Hydrogen in a hard sphere with an electric field

In atomic units and without spin, H = ½p² − 1/r + 6z in the continuum ball r < 1, with ψ = 0 at its wall. Enclose E, the lowest level with L_z = 0. Levels are counted within that sector.

Bounds are rounded outwards (lower ones and floors down, upper ones up). Gaps come from the printed numbers.

Split off U = 6z, which is at least −6 in the ball. The rest separates, and local energies bound its first levels:
level | orbital | at least | with U = −6
1 | 1s | 2.37 | −3.63
2 | 2p | 8.22 | 2.22
3 | 3d | 14.96 | 8.96

Try f = (1 − r)Y(0, 0), where Y(ℓ, m) are normalized spherical harmonics with Condon–Shortley signs.
  zY(0, 0) = r[(√3/3)Y(1, 0)], and ⟨r⟩ = 1/2.
With ⟨½p²⟩ = 5 and ⟨1/r⟩ = 5/2, E ≤ 5 − 2.5 ≤ 2.50, and the variance is 7.179. Temple's bound E ≥ ⟨H⟩ − variance/(ρ − ⟨H⟩) needs a floor ρ under level 2 but above ⟨H⟩, and 2.22 is too low.

To raise it, replace U by sU − 6(1 − s), so that every level rises with s. A floor ρ for one level then stays valid at larger s. There, each negative root of (H − ρ)v = μ(H − ρ)²v in a basis gives a floor ρ + 1/μ for one of the levels below (Lehmann). With 105 polynomials, and each s chosen beforehand from their Ritz values:
s | floor used | new floors, from level 1 | seconds, given the matrices
1 | 8.96 for level 3 | 1.86, 8.06 | 0.005
With ρ = 8.06 as the floor for level 2, the single function f gives E ≥ 2.500 − 7.179/5.56 ≥ 1.2. Two orthogonal functions, each normalized, do better:
function | row of H | row of H² | coefficient
(1 − r)Y(0, 0) | 2.500, 1.323 | 13.429, 41.954 | 10
(1 − r)(r − 1/2)Y(0, 0) | 1.323, 17.500 | 41.954, 452.000 | −1
That mixture has ⟨H⟩ ≈ 241.04/101 ≈ 2.387, ⟨H²⟩ ≈ 955.82/101 ≈ 9.464 and variance 3.77, so 1.72 ≤ E ≤ 2.39.

Lehmann's lower bound is Temple's for the best mixture. Here it and Ritz's upper bound use polynomials in r, x, y and z that vanish at the wall, and Δ ≈ 6.20 is the distance to level 2.
degree | functions | Lehmann from 2.22 | Lehmann from 8.06 | Ritz | gap/Δ | seconds, given the matrices
1 | 1 | no bound | 1.2 | 2.6 | 0.23 | 0.003
2 | 3 | −7.2 | 1.73 | 1.94 | 0.034 | 0.004
3 | 6 | 0.94 | 1.858 | 1.875 | 0.0027 | 0.003
4 | 10 | 1.821 | 1.86733 | 1.86795 | 1.0e-4 | 0.004
5 | 15 | 1.8630 | 1.867690 | 1.867773 | 1.3e-5 | 0.004
7 | 28 | 1.8677602 | 1.86776314 | 1.86776332 | 2.9e-8 | 0.004

The best function has ⟨z⟩ ≈ −0.165 (f has 0), and its largest weights are 0.92062 on Y(0, 0), 0.07771 on Y(1, 0), 0.00165 on Y(2, 0) and 1.5e-5 on Y(3, 0) (uncertified).

Scaling the applied field:
factor | steps in s | level 2's floor before | after | lower | upper
0.1 | 1 | 7.62 | 8.22 | 2.3688 | 2.3689
0.3 | 1 | 6.42 | 8.20 | 2.3274 | 2.3275
0.7 | 1 | 4.02 | 8.14 | 2.1230 | 2.1231
1 | 1 | 2.22 | 8.06 | 1.8677 | 1.8678
1.3 | 2 | 0.42 | 7.95 | 1.5312 | 1.5313